Lowest energy at 6 flux quanta per cell in an oblique lattice with plane group p1

A spinless charge in the infinite plane has H = (−i∇ − A)² + V, with

V = 0.2 C₁ − 0.1 C₂ − 0.1 C₃
C₁ = cos x
C₂ = sin y
C₃ = cos(x − y)

The coordinates are the phases bᵢ·r of the cell's reciprocal basis, so ∇² = ∂x² + 0.5∂x∂y + 1.5∂y², with energies in units of ħ²b₁²/2m. Reciprocal vectors G = (h, j) have integer entries, and |G|² = h² + 0.5hj + 1.5j². Lengths are in units of 1/b₁. The field B = curl A is uniform, and B times the cell's area is 2π × 6. Bound the bottom E₀ of the spectrum.

Bounds are rounded outwards (lower ones down, upper ones up) unless marked ≈, and the factors exp(−X/2) and √(1 − exp(−X)) below are rounded up. Percentages come from the printed numbers.

The cell's area is 4π²/√1.4375, so B ≈ 1.1449204, and without V the Landau levels are (2n + 1)B. Term by term V ≥ −(0.2×1 + 0.1×1 + 0.1×1) = −0.4, and subdividing the cell proves V ≥ v = −0.353. Hence E₀ ≥ B + v ≥ 0.791. By the diamagnetic inequality, E₀ is also at least its value with no field, which plane waves put above −0.026. To mix the two, let K = (−i∇ − A)² ≥ B and write H = 0.9K + (0.1K + V). The bracket is at least the bottom of −0.1∇² + V, which plane waves put above −0.160. So E₀ ≥ 0.9B − 0.160 ≥ 0.870, better than either.

Let P project on the lowest Landau level. It turns a wave exp(iG·r) into exp(−X/2) times a unitary, with X = |G|²/2B. These are the waves of V and V²:

wave | G² | sum of coefficients' sizes ≤ | X | exp(−X/2) ≤
C₁ | 1 | 1 | 0.4367 | 0.804
C₂ | 1.5 | 1 | 0.655 | 0.721
C₃ | 2 | 1 | 0.873 | 0.647
C₄ = sin x | 1 | 1 | 0.437 | 0.804
C₅ = cos y | 1.5 | 1 | 0.655 | 0.721
C₆ = sin(x − y) | 2 | 1 | 0.873 | 0.647
C₇ = sin(x + y) | 3 | 1 | 1.31 | 0.520
C₈ = cos 2x | 4 | 1 | 1.747 | 0.418
C₉ = cos(2x − y) | 4.5 | 1 | 1.965 | 0.375
C₁₀ = sin(x − 2y) | 6 | 1 | 2.62 | 0.270
C₁₁ = cos 2y | 6 | 1 | 2.62 | 0.270
C₁₂ = cos(2x − 2y) | 8 | 1 | 3.49 | 0.175

So ‖PVP‖ ≤ 0.2×0.804 + 0.1×0.721 + 0.1×0.647 = 0.2976. Each wave leaks out of the level with amplitude √(1 − exp(−X)), so the squared coupling to higher levels is at most (0.2×0.595 + 0.1×0.694 + 0.1×0.764)² ≤ 0.0702. It's also at most ‖PV²P‖, and
V² = 0.03 + 0.01 C₄ − 0.02 C₅ + 0.02 C₆ − 0.02 C₇ + 0.02 C₈ − 0.02 C₉ − 0.01 C₁₀ − 0.005 C₁₁ + 0.005 C₁₂
makes that at most 0.03 + 0.01×0.804 + 0.02×0.721 + 0.02×0.647 + 0.02×0.52 + 0.02×0.418 + 0.02×0.375 + 0.01×0.27 + 0.005×0.27 + 0.005×0.175 ≤ 0.0966. The two blocks of H are at least B − 0.2976 ≥ 0.8473 and 3B + v ≥ 3.0817. The 2×2 matrix with that diagonal and squared coupling 0.0702 gives E₀ ≥ 0.816, which is no improvement. From above, the level's Gaussian state damps each wave by exp(−X). Centred at (1, 2/3)π, where C₁ ≈ −1.00, C₂ ≈ 0.87 and C₃ ≈ 0.50, it gives E₀ ≤ 0.950.

The unitaries for (1, 0) and (0, 1) commute up to exp(±2πi × 1/6), so they reduce to 6×6 clock and shift matrices, times phases exp(iθ₁) and exp(iθ₂). Now let P keep N levels. At each θ, Ritz's method gives an upper bound. Any E < (2N + 1)B + v is a lower one if no eigenvalue falls below it on subtracting [PV²P − (PVP)²]/[(2N + 1)B + v − E] (Schur). The best state's energy is stationary in θ, so a grid of half-spacing δ misses it by at most ½Σ|V(G)|(|h| + |j|)²δ² ≈ 0.350δ², an allowance that the lower bounds include.

N | (2N + 1)B + v | E₀ ≥ | E₀ ≤ | width/(B − E₀) | allowance for θ | time
1 | 3.08 | 0.9355 | 0.9415 | 2.9% | 3.3×10⁻⁵ | 0.4 s
2 | 5.37 | 0.93666 | 0.93727 | 0.29% | 3.3×10⁻⁵ | 0.4 s
4 | 9.95 | 0.936735 | 0.936780 | 0.022% | 3.3×10⁻⁵ | 0.6 s
8 | 19.11 | 0.936736 | 0.936770 | 0.016% | 3.3×10⁻⁵ | 1.3 s

So 0.936736 ≤ E₀ ≤ 0.936770, and the lattice lowers the energy by between 0.208150 and 0.208185. The lowest level's upper bound alone finds 98% of the proved 0.208150. At other fields:

flux quanta | B | E₀ | B − E₀
0 | 0 | [−0.026, −0.025] | [0.025, 0.026]
3 | 0.5725 | [0.422, 0.423] | [0.149, 0.151]
6 | 1.1449204 | [0.936736, 0.936770] | [0.208150, 0.208185]
12 | 2.2898 | [2.023, 2.024] | [0.265, 0.267]